An SU(N) antiferromagnet on a graph of nine sites and twelve bonds

Each site has one of N colours A, B, …, and Pᵢⱼ swaps two sites. Enclose the lowest eigenvalue E₀ of
  (a) H = 4P₁₂ + 4P₂₃ + 2P₂₄ + 2P₂₅ + 2P₄₆ + P₄₇ + 2P₄₈ + 2P₅₆ + 2P₅₈ + P₅₉ + P₇₈ + P₈₉, with N = 3
  (b) H = 2P₁₂ + 2P₂₃ + 2P₂₄ + 2P₂₅ + P₄₆ + 2P₄₇ + P₄₈ + P₅₆ + P₅₈ + 2P₅₉ + P₇₈ + P₈₉, with N = 3
  (c) H = 4P₁₂ + 4P₂₃ + 4P₂₄ + 4P₂₅ + 3P₄₆ + P₄₇ + 3P₄₈ + 3P₅₆ + 3P₅₈ + P₅₉ + P₇₈ + P₈₉, with N = 3
  (d) H = P₁₂ + P₂₃ + 2P₂₄ + 2P₂₅ + P₄₆ + 2P₄₇ + P₄₈ + P₅₆ + P₅₈ + 2P₅₉ + 2P₇₈ + 2P₈₉, with N = 3

Bounds are rounded outwards (lower ones down, upper ones up). Percentages come from the rounded numbers as printed.

(a) Each swap is ±1, so E₀ ≥ −24. A group of sites is classified by Young diagrams of at most N rows, written by their row lengths. The sum of the swaps of a new site with the group equals the content of the new box, its column minus its row (Jucys and Murphy). Too few colours forbid the lowest contents. The swaps of two new sites with a group add up to their two contents minus their own swap, which must be 1 if their boxes share a row and −1 if they share a column. Split H into the left sides of
  2(P₁₂ + P₂₃ + P₂₄) ≥ −4: site 2's box has content at least 1 − N = −2
  2(P₁₂ + P₂₃ + P₂₅) ≥ −4: site 2's box has content at least −2
  (1/2)(P₄₆ + P₄₈ + P₅₆ + P₅₈) ≥ −1: adding 4 and 5 to {6, 8} gives at least 1 − 2 − 1 from (1, 1), −1 + 0 − 1 from (2)
  P₄₆ + P₄₇ + P₄₈ ≥ −2: site 4's box has content at least −2
  P₅₆ + P₅₈ + P₅₉ ≥ −2: site 5's box has content at least −2
  (1/2)(P₄₈ + P₇₈ + P₈₉) ≥ −1: site 8's box has content at least −2
  (1/2)(P₅₈ + P₇₈ + P₈₉) ≥ −1: site 8's box has content at least −2
  (1/2)P₄₆ + (1/2)P₅₆ ≥ −1
The shared terms add up: 1/2 + 1/2 + 1 = 2 for P₄₆, P₅₆; 2 + 2 = 4 for P₁₂, P₂₃; 1/2 + 1 + 1/2 = 2 for P₄₈, P₅₈; 1/2 + 1/2 = 1 for P₇₈, P₈₉. So E₀ ≥ −16.

For an upper bound, take the antisymmetric states of colours ABC on sites 1, 2 and 3; ABC on sites 4, 7 and 8; ABC on sites 5, 6 and 9. A swap is −1 within a group, and between groups its mean is the chance that the two colours agree. So ⟨H⟩ = 4·(−1) + 4·(−1) + 2·(1/3) + 2·(1/3) + 2·(1/3) − 1 + 2·(−1) + 2·(−1) + 2·(1/3) − 1 − 1 + 1/3 = −12.

Hence −16 ≤ E₀ ≤ −12, a gap of 20% of the trial energy's depth below the spectrum's mean (at 8).

(b) Each swap is ±1, so E₀ ≥ −18. Split H into the left sides of
  P₁₂ + P₂₃ + P₂₄ ≥ −2: site 2's box has content at least −2
  P₁₂ + P₂₃ + P₂₄ + P₂₅ ≥ −2: site 2's box has content at least −2
  P₄₆ + P₄₇ + P₄₈ ≥ −2: site 4's box has content at least −2
  P₂₅ + P₅₆ + P₅₉ ≥ −2: site 5's box has content at least −2
  P₅₈ + P₇₈ + P₈₉ ≥ −2: site 8's box has content at least −2
  P₄₇ + P₅₉ ≥ −2
Here 1 + 1 = 2 for P₄₇, P₅₉, P₁₂, P₂₃, P₂₄, P₂₅. So E₀ ≥ −12.

For an upper bound, take the antisymmetric states of colours ABC on sites 1, 2 and 3; ABC on sites 4, 7 and 8; ABC on sites 5, 6 and 9. So ⟨H⟩ = 2·(−1) + 2·(−1) + 2·(1/3) + 2·(1/3) + 1/3 + 2·(−1) − 1 − 1 + 1/3 + 2·(−1) − 1 + 1/3 = −26/3 ≤ −8.6666.

Hence −12 ≤ E₀ ≤ −8.6666, a gap of 23% of the trial energy's depth below the spectrum's mean (at 6).

(c) Each swap is ±1, so E₀ ≥ −32. Split H into the left sides of
  P₁₂ + P₂₃ + P₂₄ ≥ −2: site 2's box has content at least −2
  3(P₁₂ + P₂₃ + P₂₄ + P₂₅) ≥ −6: site 2's box has content at least −2
  2(P₄₆ + P₄₈ + P₅₆ + P₅₈) ≥ −4: adding 4 and 5 to {6, 8} gives at least 1 − 2 − 1 from (1, 1), −1 + 0 − 1 from (2)
  P₄₆ + P₄₇ + P₄₈ ≥ −2: site 4's box has content at least −2
  P₂₅ + P₅₆ + P₅₉ ≥ −2: site 5's box has content at least −2
  P₅₈ + P₇₈ + P₈₉ ≥ −2: site 8's box has content at least −2
Here 1 + 3 = 4 for P₁₂, P₂₃, P₂₄; 3 + 1 = 4 for P₂₅; 2 + 1 = 3 for P₄₆, P₄₈, P₅₆, P₅₈. So E₀ ≥ −18.

For an upper bound, take the antisymmetric states of colours ABC on sites 1, 2 and 3; ABC on sites 4, 7 and 8; ABC on sites 5, 6 and 9. So ⟨H⟩ = 4·(−1) + 4·(−1) + 4·(1/3) + 4·(1/3) + 3·(1/3) − 1 + 3·(−1) + 3·(−1) + 3·(1/3) − 1 − 1 + 1/3 = −12.

Hence −18 ≤ E₀ ≤ −12, a gap of 26% of the trial energy's depth below the spectrum's mean (at 32/3).

(d) Each swap is ±1, so E₀ ≥ −18. Split H into the left sides of
  P₁₂ + P₂₃ + P₂₄ + P₂₅ ≥ −2: site 2's box has content at least −2
  P₂₄ + P₄₆ + P₄₇ ≥ −2: site 4's box has content at least −2
  P₂₅ + P₅₆ + P₅₉ ≥ −2: site 5's box has content at least −2
  P₄₈ + P₇₈ + P₈₉ ≥ −2: site 8's box has content at least −2
  P₅₈ + P₇₈ + P₈₉ ≥ −2: site 8's box has content at least −2
  P₄₇ + P₅₉ ≥ −2
Here 1 + 1 = 2 for P₄₇, P₅₉, P₂₄, P₂₅, P₇₈, P₈₉. So E₀ ≥ −12.

For an upper bound, take the antisymmetric states of colours ABC on sites 1, 2 and 3; ABC on sites 4, 6 and 7; ABC on sites 5, 8 and 9. So ⟨H⟩ = −1 − 1 + 2·(1/3) + 2·(1/3) − 1 + 2·(−1) + 1/3 + 1/3 − 1 + 2·(−1) + 2·(1/3) + 2·(−1) = −22/3 ≤ −7.3333.

Hence −12 ≤ E₀ ≤ −7.3333, a gap of 35% of the trial energy's depth below the spectrum's mean (at 6).